Ground state of 19 particles with the Riesz repulsion 1/r² on a ring torus

19 identical classical particles lie on the torus (ρ − 1.25)² + z² = 1 (ρ is the distance from the z axis). Each of the 171 pairs adds v = 1/r², with r the straight-line distance. Enclose the lowest energy E₀ over all configurations.

Bounds are rounded outwards (lower ones down, upper ones up). Gaps come from the printed bounds.

The tangent in r² at r = 3.27 gives v ≥ 0.18703 − 0.008746r² (rounded outwards). All points lie in a ball of squared radius 5.0625, so Σ_pairs r² ≤ 1827.5625, and E₀ ≥ 15.9. A regular 19-gon at ρ = 2.25 has the distances 0.741, 1.461, 2.142, 2.764, 3.311, 3.767, 4.121, 4.362, 4.485. Unrounded, they give v = 1.82, 0.468, 0.218, 0.131, 0.0912, 0.0705, 0.0589, 0.0525, 0.0497, so E₀ ≤ 56.3.

The best of 600 numerical descents (point group C1), with its particles grouped by place on the meridian, and with distances and energies from the unrounded positions:
particles | ρ | z | azimuths φ (°) | nearest r | Σv within
5 | 1.35 to 1.72 | 0.88 to 0.99 | 41 118 187 252 309 | 1.35 to 1.45 | 2.171
9 | 2.1 to 2.25 | −0.47 to 0.52 | 0 38 77 113 152 190 226 272 327 | 1.35 to 1.45 | 5.803
5 | 1.38 to 1.64 | −0.99 to −0.92 | 4 71 149 237 297 | 1.36 to 1.48 | 2.149
Pairs between rows add 9.412 (1 with 2), 3.602 (1 with 3), 9.425 (2 with 3). The total, verified and rounded up, gives E₀ ≤ 32.57.

Let K(x, x′) = Σ_m K_m(s, s′) cos m(φ − φ′), s being the place on the meridian. If each K_m is a positive semidefinite form in a few functions of s, then Σ_ij K, with i = j included, is a sum of squares. Subtracting it and sharing the one-body terms among the pairs gives E₀ ≥ 171 min [v − 2K(x, x′) + W(x) + W(x′)] with W = −K(x, x)/18. With functions adapted to the trial configuration above, a semidefinite program picks K at sampled positions, and the minimum is then bounded rigorously on small cells that cover all positions. Its dual, the relaxed optimum, is a pair distribution that no configuration need have. The table gives its (uncertified) particle count and mean z in zones cut midway between the rows above. Gaps are relative to 19a|v′(a)| = 18.3, with a = 1.44 the median nearest distance.
functions for m = 0, 1, … | relaxed optimum | lower bound | gap | seconds
4 2 1 1 | 4.03 at 0.88, 10.66 at 0.03, 4.31 at −0.88 | 26.77 | 32% | 5.6
6 3 2 2 1 | 4.08 at 0.93, 10.54 at 0.02, 4.38 at −0.93 | 29.66 | 16% | 6.2
8 5 4 4 3 2 1 | 5.19 at 0.92, 8.39 at 0.02, 5.42 at −0.91 | 32.12 | 2.5% | 6.1
10 9 7 6 5 4 3 3 2 1 | 4.83 at 0.96, 9.37 at ≈0, 4.8 at −0.96 | 32.42 | 0.82% | 11
13 12 11 9 8 7 6 6 5 4 3 2 2 1 | 4.76 at 0.96, 9.49 at ≈0, 4.75 at −0.96 | 32.42 | 0.82% | 25

Of the best kernel's gap of 0.15 (with shares from unrounded values), 33% is the trial's Σ_ij K, led by m = 2 (10%), m = 3 (6%), m = 1 (4%) and m = 7 (4%). Passing from sampled positions to whole cells loses 13%, and the rest is pairs above the minimum.

In all, 32.42 ≤ E₀ ≤ 32.57, a gap of 0.82% against the tangent's 91%.